Two fermions and an impurity in a one-dimensional trap

Two identical fermions A of mass 4 and an atom B of mass 1 move on a continuous line, each in a harmonic trap with ħ = ω = 1. Pairs repel by gδ(x − x′), with g(AB) = 1. E is the second level of odd parity of the internal motion, without the centre of mass's ½.

Bounds are rounded outwards (lower ones down, upper ones up). Gaps come from the printed numbers.

In mass-scaled coordinates this is a plane oscillator, where a pair of reduced mass μ makes a δ line of strength γ = g√μ: 1√(4/5) = 0.89443 for AB. Each ordering fills a wedge of angle φ, with cos²φ = 2 × (4/5)/4² = 1/10 (71.57°) for AAB and cos²φ = (4/5) × (4/5)/1² = 16/25 (36.87°) for ABA. Free levels are 2, 4, 4, 6, 6, 6, 8, 8, …, and hard cores on all three pairs give 3 + 180°/71.57° in AAB, so 4 ≤ E ≤ 5.516.

In the free states with (2, 1) and (0, 3) quanta along and across AA, √π V = 2 × 0.89443 × [[99/400, 0.1949], [0.1949, 297/400]] ≈ [[0.443, 0.349], [0.349, 1.328]], with eigenvalues 0.322 and 1.449, so first order estimates 4 + 0.322/√π = 4.182.

Weinstein weakens each line by letting it act on only n Hermite modes. With G their free resolvent, each negative eigenvalue of 1/γ + G(ε) is a level lifted above ε. One mode for each line lifts this level by less than 0.01.

Rayleigh–Ritz with polynomials in each wedge's polar coordinates gives upper bounds. Gaps are relative to the shift from 4, about 0.217.
n | trial functions | lower | upper | gap | time
1 | hard cores | 4.00 | 5.52 | 700% | 40 ms
2 | 12 | 4.21 | 4.41 | 92% | 50 ms
4 | 40 | 4.21702 | 4.21716 | 0.065% | 60 ms
8 | 84 | 4.2170342 | 4.2170365 | 0.0011% | 0.098 s
16 | 180 | 4.21703597 | 4.21703632 | 0.00016% | 0.21 s
So 4.21703597 ≤ E ≤ 4.21703632.

The same methods enclose the other low levels of this symmetry.
level | free | bounds (lower at n = 8) | all cores hard
lowest | 2 | [2.674988, 2.675000] | 1 + 180°/71.57° ≈ 3.515 in AAB
third | 4 | [4.624454, 4.624489] | 1 + 180°/36.87° ≈ 5.882 in ABA
fourth | 6 | [6.000665, 6.000666] | 1 + 360°/71.57° ≈ 6.030 in AAB
fifth | 6 | [6.184878, 6.184886] | 5 + 180°/71.57° ≈ 7.515 in AAB
sixth | 6 | [6.585665, 6.585741] | 3 + 180°/36.87° ≈ 7.882 in ABA

Scaling all couplings:
g(AB) | lower at n = 16 | upper
0.1 | 4.0185534 | 4.0185535
0.5 | 4.1003138 | 4.1003140
2 | 4.4693244 | 4.4693260
10 | 5.364141 | 5.364159